The low levels of He₄H₆¹³⁺ as a piece of the honeycomb lattice

Nuclei 1–10, of charges 1, 1, 2, 1, 2, 2, 1, 2, 1, 1, are fixed in the xy plane at (0,0), (1,1), (3,1), (4,0), (4,2), (6,0), (6,2), (7,1), (9,1) and (10,2), with x in units of 0.25 and y in units of 0.25√3. An electron in ℝ³, at distances r₁, …, r₁₀ from them, has H = −½Δ − 1/r₁ − 1/r₂ − 2/r₃ − 1/r₄ − 2/r₅ − 2/r₆ − 1/r₇ − 2/r₈ − 1/r₉ − 1/r₁₀ in atomic units. Which levels lie below −10.125, and in what order?

Bounds are rounded outwards (lower ones down, upper ones up). Gaps come from the printed bounds.

The point group C₂h makes the sites within {1,10}, {2,9}, {3,8}, {4,7} and {5,6} equivalent. Its 4 symmetry sectors are named here by a function that belongs to each, about the centroid, (s) being the invariant one. The second level of (s) is called 2(s). One s orbital on each of the 10 sites spans 5×(s) and 5×(x), and the 30 p orbitals span 10×(s), 10×(x), 5×(z) and 5×(xz).

The table gives the distances Rᵢⱼ and, from their unrounded values, the potential of the other charges Zⱼ and ⟨H⟩ (rounded up) in each nucleus's own 1s orbital.
site | to 1,10 | to 2,9 | to 3,8 | to 4,7 | to 5,6 | Σ Zⱼ/Rᵢⱼ | 1s energy
1 | 2.65 | 0.5, 2.29 | 0.866, 1.80 | 1, 1.73 | 1.32, 1.5 | 10.7 | −8.44
2 | 0.5, 2.29 | 2 | 0.5, 1.5 | 0.866, 1.32 | 0.866, 1.32 | 14.0 | −9.46
3 | 0.866, 1.80 | 0.5, 1.5 | 1 | 0.5, 0.866 | 0.5, 0.866 | 15.8 | −15.1
4 | 1, 1.73 | 0.866, 1.32 | 0.5, 0.866 | 1 | 0.5, 0.866 | 17.1 | −10.5
5 | 1.32, 1.5 | 0.866, 1.32 | 0.5, 0.866 | 0.5, 0.866 | 1 | 14.8 | −14.6

By Birman–Schwinger, the levels below −(4.5)²/2 are as many as the eigenvalues above 4.5 of Σ ZᵢPᵢₙ/n, where Zᵢ is site i's charge and Pᵢₙ projects on its shell n of Sturmians (hydrogen orbitals with exponent 4.5) in the inner product of −½Δ + 10.125. Past shell N, replacing 1/n by 0 can only lower that count, and by 1/(N+1) only raise it. The larger count is finite once 14/(N+1) < 4.5, from N = 3 on. Interval arithmetic gives these numbers of levels in each sector, and of states in all:
N | (s) | (x) | (z) | others | states | time
2 | ≥1 | ≥0 | ≥0 | ≥0 | ≥1 | 7 ms
3 | 1–4 | 1–3 | 0–1 | 0 | 2–8 | 20 ms
4 | 1–3 | 2 | 0–1 | 0 | 3–6 | 30 ms
6 | 2 | 2 | 1 | 0 | 5 | 0.1 s
So exactly 5 states, not counting spin, lie below −10.125.

Moving the exponent from 4.5 until a count changes encloses each level E.
level | N=4 (0.1 s) | N=6 (0.2 s) | N=10 (2.8 s) | functions | last gap/(−E)
1(s) | [−18.6, −16.7] | [−18.28, −17.95] | [−18.220, −18.179] | 1100 | 0.2%
2(s) | [−11.9, −8.6] | [−11.23, −10.35] | [−11.096, −11.027] | 1100 | 0.6%
1(x) | [−15.8, −13.0] | [−15.23, −14.54] | [−15.115, −15.043] | 1100 | 0.5%
2(x) | [−13.9, −11.6] | [−13.44, −12.96] | [−13.358, −13.308] | 1100 | 0.4%
1(z) | [−11.3, −9.8] | [−11.05, −10.83] | [−11.019, −11.006] | 825 | 0.1%
Of 8 pairs of levels in different sectors, these columns order 6, 7 and 8. N = 10 proves 1(s) < 1(x) < 2(x) < 2(s) < 1(z).

The first excitation, to 1(x), costs between 3.06 and 3.18.

With all lengths times 0.5, N = 10 gives 1(s) in [−30.046, −30.023], 1(x) in [−21.063, −21.026], 2(x) in [−18.077, −18.052], 2(s) in [−13.996, −13.963] and 1(z) in [−15.5771, −15.5707]. So on the way 2(s) crosses 1(z).